Ground-space overlaps and the gap of a 4-state chain with a matrix-product ground state

On an infinite chain with the states |0⟩, |1⟩, |2⟩, |3⟩, Ω has amplitudes ⋯A(s₁)A(s₂)⋯, where
A(0) = [[0,0], [1,0]]
A(1) = [[1,1], [0,0]]
A(2) = [[0,1], [0,0]]
A(3) = [[1,0], [0,1]]
In H = Σhᵢ, each h projects 2 adjacent sites on the kernel of their density matrix in Ω. Bound the bulk gap Δ.

All bounds are rounded outwards (lower ones down, upper ones up). Percentages come from the printed bounds.

The entries of A(s₁)A(s₂) give the 2-site states that occur in Ω:
(1,1): |10⟩ + |11⟩ + |13⟩ + |20⟩ + |31⟩ + |33⟩
(1,2): |11⟩ + |12⟩ + |13⟩ + |23⟩ + |31⟩ + |32⟩
(2,1): |01⟩ + |03⟩ + |30⟩
(2,2): |01⟩ + |02⟩ + |33⟩
They span 4 of 16 dimensions. Products of length 1 span all 2×2 matrices and 2 sites have exactly 4 zero-energy states. So on any longer stretch those differ only by their end indices, and Ω is the infinite chain's only one.

Lower bounds. Let εₘ be the least nonzero level of m consecutive terms with open ends. Terms more than 1 apart commute, so their products are ≥ 0, and ‖h‖ ≤ 1. Squaring the block and adding its translates, as Knabe did, then gives Δ ≥ (mεₘ − 1)/(m − 1). Gosset and Mozgunov's weights j(m + 1 − j) on the terms give (25/21)(ε₄ − 1/5) at m = 4. A semidefinite program also finds a γ for which H² − γH splits into positive m-term pieces and positive distant products, so Δ ≥ γ.
m | largest matrix | εₘ ≥ | Knabe | Gosset–Mozgunov | unknowns in the program | γ | seconds
2 | 61 | 0.4758 | none | none | 48 | 0.165 | 0.07
3 | 253 | 0.3951 | 0.0926 | 0.132 | 1656 | 0.2842 | 4
4 | 1021 | 0.3590 | 0.145 | 0.189 | – | not run | 0.9

The transfer map E(X) = ΣA(s)XA(s)ᵀ is [[2,1,1,2], [0,1,0,0], [0,0,1,0], [1,0,0,1]] on X₁₁,X₁₂,X₂₁,X₂₂. From x(x − 1)²(x − 3) = 0 its top eigenvalue is λ = 3, with left eigenvector L = [[2,1], [1,2]] and right R = diag(2, 1). The next in modulus is 1, so the correlation length is 0.910.

Inner products of n-site ground states are entries of Eⁿ:
E²: [[6,3,3,6], [0,1,0,0], [0,0,1,0], [3,1,1,3]]
E³: [[18,9,9,18], [0,1,0,0], [0,0,1,0], [9,4,4,9]]
E⁴: [[54,27,27,54], [0,1,0,0], [0,0,1,0], [27,13,13,27]]
E⁵: [[162,81,81,162], [0,1,0,0], [0,0,1,0], [81,40,40,81]]
They fix δ = ‖G_XY G_YZ − G_XYZ‖, where G projects on the zero-energy states of adjacent stretches X, Y, Z. Following Fannes, Nachtergaele and Werner, cover the chain by blocks XY of m terms, s = |X| = |Z| sites apart. Each is at least εₘ(1 − G), and those projectors add up to an operator with gap at least 1 − 2δ. Averaging over the s placements gives Δ ≥ (s/m)εₘ(1 − 2δ):
2+1+2 sites: δ ≤ 0.489, Δ ≥ (2/2)·0.4758·0.022 ≥ 0.0104
2+2+2 sites: δ ≤ 0.161, Δ ≥ (2/3)·0.3951·0.678 ≥ 0.178
3+2+3 sites: δ ≤ 0.158, Δ ≥ (3/4)·0.3590·0.684 ≥ 0.184
Nachtergaele's martingale method instead sorts an excitation by the leftmost site Z at which it leaves the ground space. If YZ has n sites and m terms, X is infinite and δ√n < 1, then Δ ≥ εₘ(1 − δ√n)²/m:
∞+2+1 sites: δ ≤ 0.159, δ√3 ≤ 0.276, Δ ≥ 0.4758·0.724²/2 ≥ 0.124
∞+3+1 sites: δ ≤ 0.0526, δ√4 ≤ 0.106, Δ ≥ 0.3951·0.894²/3 ≥ 0.105
∞+4+1 sites: δ ≤ 0.0175, δ√5 ≤ 0.04, Δ ≥ 0.3590·0.96²/4 ≥ 0.0827

One site has density matrix [[4,2,0,2], [2,6,2,5], [0,2,2,1], [2,5,1,6]]/18. A single mode Σₓe^(ikx)(Oₓ − ⟨O⟩)Ω is orthogonal to Ω, so Δ is at most its energy f/S, where f and S are the Fourier sums over all x of ⟨O₀†HOₓ⟩ and of the connected Cₓ = ⟨O₀†Oₓ⟩. The 9 best distinct bounds from the |s⟩⟨t|, with k the best multiple of π/2 or π/3 for each O:
O | ⟨O⟩ | C₀, C₁, C₂ | f | k | S | Δ ≤
|0⟩⟨0| | 2/9 | 14/81, −4/81, 0 | 109/594 − (26/297) cos k | π | 22/81 | 483/484
|0⟩⟨1| | 1/9 | 26/81, 2/81, 1/81 | 245/594 − (4/99) cos k | 0 | 11/27 | 221/242
|0⟩⟨3| | 1/9 | 26/81, 5/81, 2/81 | 347/891 + (29/594) cos k | 0 | 14/27 | 71/84
|1⟩⟨0| | 1/9 | 17/81, 2/81, 1/81 | 269/891 − (8/297) cos k | 0 | 8/27 | 245/264
|1⟩⟨3| | 5/18 | 83/324, 11/324, 1/108 | 349/891 + (37/1782) cos k | 0 | 19/54 | 245/209
|2⟩⟨3| | 1/18 | 107/324, 11/324, 1/108 | 448/891 + (17/1782) cos k | 0 | 23/54 | 83/69
|3⟩⟨0| | 1/9 | 17/81, 5/81, 2/81 | 3/11 + (38/891) cos k | 0 | 11/27 | 281/363
|3⟩⟨1| | 5/18 | 83/324, 11/324, 1/108 | 125/297 + (49/1782) cos k | 0 | 19/54 | 799/627
|3⟩⟨2| | 1/18 | 35/324, 11/324, 1/108 | 40/297 + (67/1782) cos k | 0 | 11/54 | 307/363
Optimizing a plane wave of one tensor that replaces the A's on 1, 2, 3, 4 sites (12, 48, 192, 768 parameters, 5 s) gives Δ ≤ 0.298, 0.2931, 0.2928, 0.2928 at k = 0.

So 0.2842 ≤ Δ ≤ 0.2928, a width of 2.9% of the upper bound. Overlapping blocks reach 63% of the upper bound, and the martingale method 42%.